The Neumann gap of a polyomino of 18 squares

· · A · · · ·
· · B C D E F
G H I J K L ·
M N O P Q · ·
R · · · · · ·

With ∂ψ/∂n = 0 on the boundary of these 18 unit squares, the continuum −∇² has λ₁ = 0. Bound λ₂. Does the Payne–Weinberger bound for convex regions survive?

Bounds are rounded outwards (lower ones down, upper ones up). Widths come from the printed bounds.

Let m be the mean of ψ on a square. Over adjacent pairs, Σ(m − m′)² ≤ ∫|∇ψ|², and the variance within the squares is at most ∫|∇ψ|²/π². Adding the variances between and within them gives 1/λ₂ ≤ 1/a + 1/π², where a is the gap of the squares' graph Laplacian.

Dropping CJ, DK, EL, MN, NO, OP and PQ leaves a tree. Join every pair of squares by its path. By Cauchy–Schwarz, 18/a is at most the largest total length of the paths through one link.

link | smaller side | sizes | each side's summed distances to it | total length
BI | ABCDEF | 6, 12 | 11, 24 | 6×12 + 12×11 + 6×24 = 348
HI | GHMNR | 5, 13 | 7, 29 | 5×13 + 13×7 + 5×29 = 301
IJ | JKLPQ | 5, 13 | 6, 30 | 5×13 + 13×6 + 5×30 = 293
BC | CDEF | 4, 14 | 6, 37 | 4×14 + 14×6 + 4×37 = 288
CD | DEF | 3, 15 | 3, 51 | 3×15 + 15×3 + 3×51 = 243
GH | GMR | 3, 15 | 3, 43 | 3×15 + 15×3 + 3×43 = 219
JK | KLQ | 3, 15 | 2, 44 | 3×15 + 15×2 + 3×44 = 207
DE | EF | 2, 16 | 1, 66 | 2×16 + 16×1 + 2×66 = 180
GM | MR | 2, 16 | 1, 58 | 2×16 + 16×1 + 2×58 = 164
EF | F | 1, 17 | 0, 82 | 17 + 82 = 99
MR | R | 1, 17 | 0, 74 | 17 + 74 = 91
KL | L | 1, 17 | 0, 60 | 17 + 60 = 77
KQ | Q | 1, 17 | 0, 60 | 17 + 60 = 77
HN | N | 1, 17 | 0, 48 | 17 + 48 = 65
JP | P | 1, 17 | 0, 48 | 17 + 48 = 65
AB | A | 1, 17 | 0, 46 | 17 + 46 = 63
IO | O | 1, 17 | 0, 40 | 17 + 40 = 57

So a ≥ 3/58 and λ₂ ≥ 0.0514. The full Laplacian has the diagonal (1, 3, 3, 3, 3, 1, 2, 3, 4, 4, 4, 2, 3, 3, 3, 3, 2, 1). With 0.196 taken off it, the pivots are 0.804, 1.56, 2.16, 2.34, 2.38, 0.383, 1.80, 2.25, 2.48, 2.45, 2.44, −0.049, 2.22, 2.19, 4.42, 4.41, 2.63, 1.1×10⁻⁵. Only L's is negative, so a > 0.196 and λ₂ ≥ 0.192. From above, try a bilinear ψ with these corner values:

  ·   ·  −2  −2   ·   ·   ·   ·
  ·   ·  −1  −2  −9 −15 −20 −21
 19  16   6  −1  −8 −14 −18 −21
 20  17   9   1  −6 −12 −16   ·
 22  20  10   2  −6  −8   ·   ·
 23  24   ·   ·   ·   ·   ·   ·

Summed from A to R, ∫|∇ψ|² = (4 + 228 + 300 + 222 + 136 + 34 + 60 + 514 + 376 + 318 + 240 + 120 + 76 + 514 + 390 + 340 + 136 + 48)/6 = 676, ∫ψ² = (112 + 114 + 1050 + 4872 + 10168 + 14416 + 11694 + 5440 + 694 + 600 + 3720 + 8160 + 14080 + 7312 + 1284 + 352 + 2368 + 17844)/36 = 8690/3 and ∫ψ = 2. Without its mean, ψ gives λ₂ ≤ 0.234. On triangles of diameter h, Crouzeix–Raviart elements with Liu's correction, and conforming linear ones, give these lower and upper bounds:

h | edges | lower | upper | width/upper | time
1 | 120 | 0.206 | 0.233 | 12% | 10 ms
1/2 | 456 | 0.2132 | 0.2232 | 4.5% | 20 ms
1/4 | 1776 | 0.2160 | 0.2199 | 1.8% | 40 ms
1/8 | 7008 | 0.2171 | 0.2186 | 0.69% | 0.3 s (also bounding λ₃ to λ₆)

The farthest corners are 7 apart across and 4 in height. For a convex region, Payne and Weinberger would give λ₂ ≥ π²/65 ≥ 0.151. Here it happens to hold, since λ₂ ≥ 0.2171.